Temple's inequality for atoms coupled to cavities on a graph of eight sites and twelve bonds

The bonds ⟨ij⟩ are 1–2, 1–3, 2–4, 2–5, 2–6, 3–4, 3–5, 3–6, 5–7, 5–8, 6–7, 6–8. N bosonic excitations hop by −Σ t(bᵢ†bⱼ + bⱼ†bᵢ). On sites 1, 4, 7 and 8 a two-level atom holds at most one, at energy δ, and elsewhere a cavity holds any number, at energy 0. Enclose the lowest eigenvalue E₀ for
  (a) N = 2; t = 1; δ = −3
  (b) N = 2; t = 1 on 2–5, 2–6, 3–5, 3–6 and 2 elsewhere; δ = 4

Bounds on energies and overlaps are rounded outwards (lower ones down, upper ones up). Percentages come from the rounded numbers as printed.

(a) Use the symmetric wavefunction ψ of the N positions, labelled by the sites' occupations. A hop from a site with n bosons then carries a factor n. No off-diagonal element is positive, so by Perron–Frobenius some ground state is nonnegative and has every symmetry. Up to the site permutations (1 7 4 8)(2 5 3 6), (1 4) and (2 3), the amplitudes (with their weights) are ψ₁ on 11000000 (16), ψ₂ on 10010000 (4), ψ₃ on 10001000 (16), ψ₄ on 10000010 (8), ψ₅ on 02000000 (4), ψ₆ on 01100000 (4), ψ₇ on 01001000 (8). The weight w counts the configurations that share an amplitude, times N!/Π nᵢ!. H is symmetric for the squared norm Σ wψ², and ⟨H⟩ = Σ wψ(Hψ)/Σ wψ². On the amplitudes, H acts as
  (Hψ)₁ = −3ψ₁ − ψ₂ − 2ψ₃ − ψ₅ − ψ₆
  (Hψ)₂ = −4ψ₁ − 6ψ₂
  (Hψ)₃ = −2ψ₁ − 3ψ₃ − 2ψ₄ − 2ψ₇
  (Hψ)₄ = −4ψ₃ − 6ψ₄
  (Hψ)₅ = −4ψ₁ − 4ψ₇
  (Hψ)₆ = −4ψ₁ − 4ψ₇
  (Hψ)₇ = −4ψ₃ − 2ψ₅ − 2ψ₆

Delete row and column 3. What is left maps (1, 2, 1, 1, 1, 1) to (−7, −16, −6, −8, −8, −4), so none of its levels is below the smallest entry-by-entry ratio of the second vector to the first (Barta). By interlacing, the second level of these equations is at least β = −8. Then ⟨(H − E₀)(H − β)⟩ ≥ 0 gives E₀ ≥ ⟨H⟩ − σ²/(β − ⟨H⟩), for a state of variance σ² with ⟨H⟩ < β (Temple), while E₀ ≤ ⟨H⟩.

ψ = (2, 3, 3, 4, 2, 2, 2) has Hψ = (−19, −26, −25, −36, −16, −16, −20), and
  ⟨ψ|ψ⟩ = 64 + 36 + 144 + 128 + 16 + 16 + 32 = 436
  ⟨ψ|Hψ⟩ = −608 − 312 − 1200 − 1152 − 128 − 128 − 320 = −3848
  ⟨Hψ|Hψ⟩ = 5776 + 2704 + 10000 + 10368 + 1024 + 1024 + 3200 = 34096
So ⟨H⟩ = −3848/436 = −962/109 ≤ −8.8256 and σ² = 34096/436 − (3848/436)² ≈ 0.3091. In terms of the three sums, Temple's bound is (β⟨ψ|Hψ⟩ − ⟨Hψ|Hψ⟩)/(β⟨ψ|ψ⟩ − ⟨ψ|Hψ⟩), so E₀ ≥ [−8·(−3848) − 34096]/[−8·436 + 3848] = −46/5 = −9.2.

ψ = (7, 10, 9, 13, 6, 6, 7) has Hψ = (−61, −88, −81, −114, −56, −56, −60), and
  ⟨ψ|ψ⟩ = 784 + 400 + 1296 + 1352 + 144 + 144 + 392 = 4512
  ⟨ψ|Hψ⟩ = −6832 − 3520 − 11664 − 11856 − 1344 − 1344 − 3360 = −39920
  ⟨Hψ|Hψ⟩ = 59536 + 30976 + 104976 + 103968 + 12544 + 12544 + 28800 = 353344
So ⟨H⟩ = −39920/4512 = −2495/282 ≤ −8.8475 and σ² = 353344/4512 − (39920/4512)² ≈ 0.0335. Then E₀ ≥ [−8·(−39920) − 353344]/[−8·4512 + 39920] = −2124/239 ≥ −8.8871. This state's squared overlap with the ground state is at least (β − ⟨H⟩)/(β − E₀) (Eckart), and so by the lower bound at least 0.955.

Hence −8.8871 ≤ E₀ ≤ −8.8475, a gap of 1.4% of the trial energy's depth below the best unsymmetrized configuration (at −6). Numerically (uncertified) E₀ ≈ −8.8504, so the lower bound has 93% of the slack.

(b) Now
  (Hψ)₁ = 4ψ₁ − 2ψ₂ − 2ψ₃ − 2ψ₅ − 2ψ₆
  (Hψ)₂ = −8ψ₁ + 8ψ₂
  (Hψ)₃ = −2ψ₁ + 4ψ₃ − 4ψ₄ − 4ψ₇
  (Hψ)₄ = −8ψ₃ + 8ψ₄
  (Hψ)₅ = −8ψ₁ − 4ψ₇
  (Hψ)₆ = −8ψ₁ − 4ψ₇
  (Hψ)₇ = −8ψ₃ − 2ψ₅ − 2ψ₆

Delete row and column 7. What is left maps (2, 2, 1, 1, 3, 3) to (−10, 0, −4, 0, −16, −16), so β = −16/3.

ψ = (2, 1, 2, 1, 4, 4, 4) has Hψ = (−14, −8, −16, −8, −32, −32, −32), and
  ⟨ψ|ψ⟩ = 64 + 4 + 64 + 8 + 64 + 64 + 128 = 396
  ⟨ψ|Hψ⟩ = −448 − 32 − 512 − 64 − 512 − 512 − 1024 = −3104
  ⟨Hψ|Hψ⟩ = 3136 + 256 + 4096 + 512 + 4096 + 4096 + 8192 = 24384
So ⟨H⟩ = −3104/396 = −776/99 ≤ −7.8383 and σ² = 24384/396 − (3104/396)² ≈ 0.1355. Then E₀ ≥ [−(16/3)·(−3104) − 24384]/[−(16/3)·396 + 3104] = −734/93 ≥ −7.8925.

ψ = (7, 4, 8, 4, 15, 15, 16) has Hψ = (−56, −24, −62, −32, −120, −120, −124), and
  ⟨ψ|ψ⟩ = 784 + 64 + 1024 + 128 + 900 + 900 + 2048 = 5848
  ⟨ψ|Hψ⟩ = −6272 − 384 − 7936 − 1024 − 7200 − 7200 − 15872 = −45888
  ⟨Hψ|Hψ⟩ = 50176 + 2304 + 61504 + 8192 + 57600 + 57600 + 123008 = 360384
So ⟨H⟩ = −45888/5848 = −5736/731 ≤ −7.8467 and σ² = 360384/5848 − (45888/5848)² ≈ 0.0531. Then E₀ ≥ [−(16/3)·(−45888) − 360384]/[−(16/3)·5848 + 45888] = −417/53 ≥ −7.8680. This state's squared overlap with the ground state is at least 0.991.

Hence −7.8680 ≤ E₀ ≤ −7.8467, a gap of 0.27% of the trial energy's depth below the best unsymmetrized configuration (at 0). Numerically E₀ ≈ −7.8507, so the lower bound has 81% of the slack.